Combining N-representability conditions on a budget: 12 electrons in 9 orbitals of S₄²⁺ as a flat ring with equal angles and spacing 2.40 Å

S₄²⁺, as a flat ring with equal angles and spacing 2.40 Å. We keep 12 electrons in 9 localized RHF/6-31G orbitals, and freeze the other 50. Filled in the mean field: 1 = σ(S1–S2), 2 = σ(S2–S3), 3 = s(S3), 4 = π(S2–S3), 5 = π(S3–S4), 6 = p(S1) − p(S3). Empty: 7 = p(S1) − p(S2) + p(S3) − p(S4), 8 = σ*(S1–S2), 9 = σ*(S2–S3).

H = Σ h_pq E_pq + ½ Σ (pq|rs)(E_pq E_rs − δ_qr E_ps), where E_pq = a_p†a_q + b_p†b_q, and a and b annihilate up and down electrons. Our bounds are for this finite model, defined by these rounded integrals, with h_pq = h_qp, (pq|rs) = (qp|rs) = (rs|pq) and all others zero. Repulsion integrals under 15 were replaced by their mean field. All energies are in millihartree.
h11 = −3932, h22 = −4232, h33 = −4356, h44 = −3775, h55 = −3365, h66 = −3484, h77 = −3455, h88 = −3504, h99 = −3824, h12 = −50, h13 = 3, h18 = 213, h23 = −216, h29 = 57, h39 = 164, h45 = −142, h46 = 74, h47 = 45, h56 = 181, h57 = −270, h67 = 170, h89 = 5
(11|11) = 426, (11|22) = 279, (11|33) = 176, (11|44) = 297, (11|55) = 191, (11|66) = 298, (11|77) = 261, (11|88) = 386, (11|99) = 269, (22|22) = 426, (22|33) = 358, (22|44) = 335, (22|55) = 226, (22|66) = 226, (22|77) = 261, (22|88) = 269, (22|99) = 386, (33|33) = 561, (33|44) = 267, (33|55) = 267, (33|66) = 234, (33|77) = 259, (33|88) = 171, (33|99) = 359, (44|44) = 356, (44|55) = 206, (44|66) = 221, (44|77) = 262, (44|88) = 288, (44|99) = 323, (55|55) = 356, (55|66) = 221, (55|77) = 262, (55|88) = 184, (55|99) = 219, (66|66) = 341, (66|77) = 263, (66|88) = 288, (66|99) = 219, (77|77) = 265, (77|88) = 254, (77|99) = 254, (88|88) = 375, (88|99) = 262, (99|99) = 375
(18|18) = 124, (23|23) = 44, (24|24) = 20, (29|29) = 124, (34|34) = 25, (35|35) = 25, (36|36) = 27, (37|37) = 29, (39|39) = 56, (45|45) = 27, (46|46) = 33, (47|47) = 75, (56|56) = 33, (57|57) = 75, (67|67) = 85
(11|29) = 72, (11|39) = −25, (11|45) = −17, (11|46) = 46, (11|47) = −52, (11|56) = 17, (11|57) = 26, (11|67) = 52, (22|18) = −72, (22|23) = 37, (22|39) = −40, (22|45) = 19, (22|46) = −19, (22|47) = −26, (22|56) = −43, (22|57) = 52, (22|67) = −52, (33|18) = −24, (33|29) = −134, (33|39) = 20, (33|45) = 71, (33|46) = −81, (33|47) = 70, (33|56) = −81, (33|57) = 70, (33|67) = −99, (44|18) = −77, (44|23) = 16, (44|29) = 48, (44|39) = −27, (44|47) = −68, (44|56) = −27, (44|57) = 46, (44|67) = −34, (55|29) = −39, (55|46) = −27, (55|47) = 46, (55|57) = −68, (55|67) = −34, (66|18) = 68, (66|46) = 17, (66|47) = 22, (66|56) = 17, (66|57) = 22, (66|67) = 68, (88|29) = 72, (88|39) = −24, (88|45) = −18, (88|46) = 43, (88|47) = −53, (88|56) = 17, (88|57) = 26, (88|67) = 53, (99|18) = −72, (99|23) = 16, (99|39) = −21, (99|45) = 17, (99|46) = −18, (99|47) = −26, (99|56) = −43, (99|57) = 53, (99|67) = −53
(18|29) = −41, (18|47) = 51, (18|56) = 27, (18|57) = −16, (18|67) = 59, (23|39) = −48, (29|45) = −39, (29|46) = 46, (29|47) = −73, (29|56) = 24, (29|67) = 30, (34|35) = 25, (34|36) = −26, (34|37) = 26, (35|36) = −26, (35|37) = 26, (36|37) = −28, (45|46) = −22, (45|47) = 28, (45|56) = −22, (45|57) = 28, (46|47) = −34, (46|56) = 24, (46|67) = 40, (56|57) = −34, (56|67) = 40

What is the best lower bound on the energy E of the lowest singlet that we can find, if the conditions that we add to P, Q and G may cost 8000 in all? The variational 2-RDM (two-electron reduced density matrix) lower bound, or bootstrap, is a semidefinite program. Its unknowns are the one- and two-body moments (expectation values), and it minimizes ⟨H⟩ under conditions that the true state meets. The moments that it finds, the minimizer, need not be those of any state. They can be taken real, and averaged over spin rotations and the changes of orbitals' signs that leave H unchanged. We start with the sum rules ⟨N⟩ = 12, ⟨E_pq N⟩ = 12⟨E_pq⟩ and ⟨S²⟩ = 0, and with ⟨O†O⟩ ≥ 0 for every O that removes two electrons (the P condition), adds two (Q) or moves one (G).

For orbital 1, say, α1 = a1†a1, β1 = b1†b1, α1′ = 1 − α1, n1 = E11, m1 = 2 − n1, S1 is its spin, and z1 and s1 project on zero and single occupation. A configuration lists the number of electrons in each orbital. The upper bound comes from a trial state, here the lowest singlet eigenvector, at −29231.084. Its main configurations, with their weights rounded down, are 222222000 76.5%, 222220200 4.3%, 212122101 2.4%, 222202200 2.4%, 222022200 2.3%, 122221110 1.6%. Numbers are computed in floating point unless they are called proved. Proved bounds are rounded outwards. Unproved energies and gains can be off by 1 in their last digit, as we round them so that they add up. Working uses the printed numbers, an expectation value given without working uses the unrounded moments, and a 0 may be a small number rounded.

P, Q and G give −29243.777, which leaves a gap of 12.693. We show a few of the moments, rounded, in units of 10⁻⁴. We mostly pick ones that differ a lot from the trial state's, or that a test below depends on.
moment | meaning | trial state | minimizer
z2 | σ(S2–S3) empty | 226 | 301
m4m6 | holes in π(S2–S3) times holes in orbital 6 | 67 | 912
m4n7 | holes in π(S2–S3) times electrons in orbital 7 | 2015 | 2837
S2·S4 | spin correlation of σ(S2–S3) and π(S2–S3) | 15 | 157
S4·S9 | spin correlation of π(S2–S3) and σ*(S2–S3) | −17 | −223
S7·S8 | spin correlation of orbital 7 and σ*(S1–S2) | 0 | −187
E72E94 | electrons from σ(S2–S3) to orbital 7 and from π(S2–S3) to σ*(S2–S3) | −1648 | −2494
Against the trial state, the minimizer changes the terms of H that move no electrons by +21.97. Among the others, it saves most on moving two electrons from σ(S2–S3) and π(S2–S3) to orbital 7 and σ*(S2–S3) (−5.90), then two electrons from σ(S1–S2) and orbital 6 to orbital 7 and σ*(S1–S2) (−5.12), then a pair from π(S2–S3) to orbital 7 (−4.95).
With K = n7 + n8 + n9 electrons excited, ⟨K(K − 1)⟩/⟨K⟩ would be 1 for double excitations alone. It is 1.33 in the trial state and 1.84 in the minimizer, whose excitations come in larger bunches.

Erdahl's T1 condition is ⟨O†O + OO†⟩ ≥ 0 for any sum O of products of three annihilators. The three-body terms cancel. T2 is like T1, but for products of a creator followed by two annihilators. The negative eigenvalues of the whole T1 matrix, over spin orbitals, add up to −4274 in those units, with most weight on products of the orbitals 479 (10%), 477 (10%), 478 (7%) and 677 (7%). Those of T2 add up to −37555, led by 6†47 (3%), 2†47 (2%), 7†29 (2%) and 4†67 (2%).

To find the numbered tests, we scan thousands of simple inequalities at the minimizer, and pick a few that it breaks, favouring short ones with a large estimated gain.

(1) W = S2·S9 − S2·S4 vanishes unless σ(S2–S3) has an unpaired electron. If only orbital 9 has one too, W ≥ −¾, and if only 4 has, W ≥ −¼. If both have, W is 0 in the quartet and ±½√3 in the doublets. So, rounding down, W ≥ −⅞ s2.
⟨⅞ s2 + S2·S9 − S2·S4⟩ = ⅞(544) + (−398) − 157 = −79, which is impossible. The trial state gives 70.

(2) This tests the spins and occupations of σ(S2–S3), π(S2–S3) and σ*(S2–S3) with the T2 operators u = b2†a2a9 and v = b4†a4a9, writing (u,v) for ⟨u†v + vu†⟩.
(u,u) = ⟨α2β2′α9 + α2′β2α9′⟩ = ⟨α2′ − α2′β2′ − α2′α9 + β2′α9⟩ = 573 − 301 − 565 + 300 = 7
(v,v) = ⟨α4β4′α9 + α4′β4α9′⟩ = ⟨α4′ − α4′β4′ − α4′α9 + β4′α9⟩ = 796 − 498 − 385 + 236 = 149
(u,v) = ⟨−a2†b4†b2a4⟩ = 105
For O = 2u − v, (O,O) = 4(7) + 149 − 4(105) = −243, which is impossible. The trial state gives 309. Mixing in 243/552 ≈ 44% of the trial state would repair it, so alone it can close at most that much of the gap.

(3) This tests the amplitude for moving a pair from orbital 6 to orbital 7 with the T2 operators u = b6†a4a7, v = b6†a4a6 and w = b7†a4a6.
(u,u) = ⟨α4β6′α7 + α4′β6α7′⟩ = ⟨α4′ − α4′β6′ − α4′α7 + β6′α7⟩ = 796 − 246 − 787 + 581 = 344
(v,v) = ⟨α4α6β6′ + α4′α6′β6⟩ = ⟨β6′ + α4′α6′ − α4′β6′ − α6′β6′⟩ = 747 + 210 − 246 − 566 = 145
(w,w) = ⟨α4α6β7′ + α4′α6′β7⟩ = ⟨1 − α4′ − α6′ − β7 + α4′α6′ + α4′β7 + α6′β7⟩ = 10000 − 796 − 747 − 1653 + 210 + 632 + 581 = 8227
(u,v) = ⟨−a7†a6α4′ + a7†a6β6′⟩ = −(−38) + 78 = 116
(u,w) = ⟨−a7†b7†b6a6⟩ = 1961
(v,w) = ⟨−b7†b6 + b7†b6α4′ + b7†b6α6′⟩ = −(−118) + (−125) + 78 = 71
For O = 4u − v − w, (O,O) = 16(344) + 145 + 8227 − 8(116) − 8(1961) + 2(71) = −2598, which is impossible. The trial state gives 727.

(4) W = S2·S9 − 2 S2·S4 vanishes unless σ(S2–S3) has an unpaired electron. If only orbital 9 has one too, W ≥ −¾, and if only 4 has, W ≥ −½. If both have, W is −¼ in the quartet and ¼ ± ½√7 in the doublets. So, rounding down, W ≥ −(9/8) s2.
⟨(9/8) s2 + S2·S9 − 2 S2·S4⟩ = (9/8)(544) + (−398) − 2(157) = −100, which is impossible. The trial state gives 175.

Braces limit O to some orbitals. Three sets in braces give the orbitals for each of O's three factors. Doublet or quartet limits O to that spin. We can ask that a few orbitals have a positive reduced density matrix, with only the electron numbers and spins that the other orbitals can complete. Its higher moments are new unknowns, shared with any other condition on those orbitals.
A condition's cost is its number of Lagrange multipliers: one for an equation or inequality, and r(r + 1)/2 for each spin block with r rows, which makes 10044 for P, Q and G. Its least eigenvalue is that of its matrix at the current minimizer, in the moments' units, with a row for each distinct product of operators. Its gain is the rise in the bound when we add it and solve again. A density matrix has a row for each allowed state. Higher moments are chosen to make the least eigenvalue as large as possible, even where kept conditions share them.
These are the candidates, each tried on its own. Some come from the tests. The others are of types drawn at random, with any orbitals picked from many choices for a large estimated gain, at this minimizer or at the one with another candidate added.
condition | cost | least eigenvalue | gain
(a) (2) alone | 1 | – | 0.097
(b) (4) for every choice of orbitals | 504 | – | 0.057
(c) density matrix of {4,5,6,7} | 902 | −6.9 | 1.756
(d) quartet T2 on {1,4,6,7,8} | 1275 | −176 | 0.869
(e) quartet T2 on {4,6,7}†{1,4,6,7,8,9}{2,4,6,7,8,9} | 2016 | −185 | 1.036
(f) doublet T2 on {2,3,4,6,7,9}†{2,4}{2,7,9} | 2211 | −174 | 0.290
(g) T2 on {4,5,6,7} | 2380 | −220 | 1.167
(h) T1 on {4,6,7,9}{4,6,7,8,9}{1,2,6,7,8,9} | 4381 | −144 | 0.411

Do the gains add? We try some pairs.
conditions | cost | sum of their gains | gain together
(a) and (b) | 505 | 0.154 | 0.097
(a) and (c) | 903 | 1.853 | 1.889
(a) and (d) | 1276 | 0.966 | 0.961
(a) and (f) | 2212 | 0.387 | 0.290
(b) and (c) | 1406 | 1.813 | 1.835
(c) and (d) | 2177 | 2.625 | 2.076
(c) and (g) | 3282 | 2.923 | 1.756
(c) and (h) | 5283 | 2.167 | 2.132
(d) and (h) | 5656 | 1.280 | 1.058
(e) and (g) | 4396 | 2.203 | 1.751
(f) and (g) | 4591 | 1.457 | 1.557
(g) and (h) | 6761 | 1.578 | 1.501
Of these pairs, (c) and (g) overlap most, by 1.167. (f) and (g) help each other most, by 0.100.

These are all the combinations that fit the budget and leave no room for another candidate.
conditions | cost | sum of their gains | gain together
(a), (b), (c), (d), (e) and (f) | 6909 | 4.105 | 2.597
(a), (b), (c), (d), (e) and (g) | 7078 | 4.982 | 2.350
(a), (b), (c), (d), (f) and (g) | 7273 | 4.236 | 2.481
(a), (b), (c), (d) and (h) | 7063 | 3.190 | 2.359
(a), (b), (c), (e) and (h) | 7804 | 3.357 | 2.453
(a), (b), (c), (f) and (h) | 7999 | 2.611 | 2.365
(a), (b), (e), (f) and (g) | 7112 | 2.647 | 2.017
(a), (b), (g) and (h) | 7266 | 1.732 | 1.551
(a), (c), (e), (f) and (g) | 7510 | 4.346 | 2.597
(a), (c), (g) and (h) | 7664 | 3.431 | 2.154
(a), (d), (e), (f) and (g) | 7883 | 3.459 | 2.019
(a), (d), (e) and (h) | 7673 | 2.413 | 1.217
(a), (d), (f) and (h) | 7868 | 1.667 | 1.234
We keep (a), (b), (c), (d), (e) and (f). Adding up the separate gains would have chosen (a), (b), (c), (d), (e) and (g), and lost 0.247.

The gap is now 10.096. What is still wrong with the minimizer?
moment | meaning | trial state | minimizer
m1n8 | holes in σ(S1–S2) times electrons in σ*(S1–S2) | 1184 | 1367
m2n8 | holes in σ(S2–S3) times electrons in σ*(S1–S2) | 126 | 443
n8n9 | electrons in σ*(S1–S2) times electrons in σ*(S2–S3) | 126 | 643
S4·S9 | spin correlation of π(S2–S3) and σ*(S2–S3) | −17 | −118
E72E94 | electrons from σ(S2–S3) to orbital 7 and from π(S2–S3) to σ*(S2–S3) | −1648 | −2251
Against the trial state, the minimizer changes the terms of H that move no electrons by +20.27. Among the others, it saves most on moving two electrons from σ(S2–S3) and π(S2–S3) to orbital 7 and σ*(S2–S3) (−6.21), then two electrons from σ(S1–S2) and orbital 6 to orbital 7 and σ*(S1–S2) (−4.61), then a pair from σ(S2–S3) to σ*(S2–S3) (−3.47).
⟨K(K − 1)⟩/⟨K⟩ is 1.54, against 1.33 in the trial state.

The negative eigenvalues of T1 add up to −1614, led by 128 (20%), 479 (9%), 678 (6%) and 299 (6%). Those of T2 add up to −17322, led by 9†18 (2%), 2†47 (2%), 4†29 (1%) and 2†29 (1%).

(5) X = α1′ + α2′ − α8 takes integer values, so X(X − 1) ≥ 0.
⟨½X(X − 1)⟩ = ⟨α8 + α1′α2′ − α1′α8 − α2′α8⟩ = 512 + 17 − 451 − 129 = −51, which is impossible. The trial state gives 0.3.

T2′ extends T2 by letting each of its two squares add its own single annihilators, on any of the same orbitals, to O.
Leaving out each addition in turn would lose 0.000, 0.000, 1.285, 0.000, 0.116 and 0.247. So quartet T2 on {1,4,6,7,8}, for one, could now be dropped. For comparison, P, Q and G would leave 10.862 with all of T1 at a cost of 32490, or 2.813 with all of T2′ at a cost of 332028.

For the conditions that we kept, the Lagrange multipliers write H as a constant plus terms with nonnegative expectation values (a sum-of-squares certificate, too long to print). Rounding them and the trial state, checking in exact arithmetic and rounding the result outwards proves −29241.181 ≤ E ≤ −29231.084.
Evaluating the certificate in the trial state shows where the remaining gap is, rounded so as to add up: 0.174 in P, 1.523 in Q, 6.858 in G, 0.457 in the density matrix of {4,5,6,7}, 0.007 in quartet T2 on {1,4,6,7,8}, 0.633 in quartet T2 on {4,6,7}†{1,4,6,7,8,9}{2,4,6,7,8,9} and 0.444 in doublet T2 on {2,3,4,6,7,9}†{2,4}{2,7,9}. The other conditions have under 0.001 each.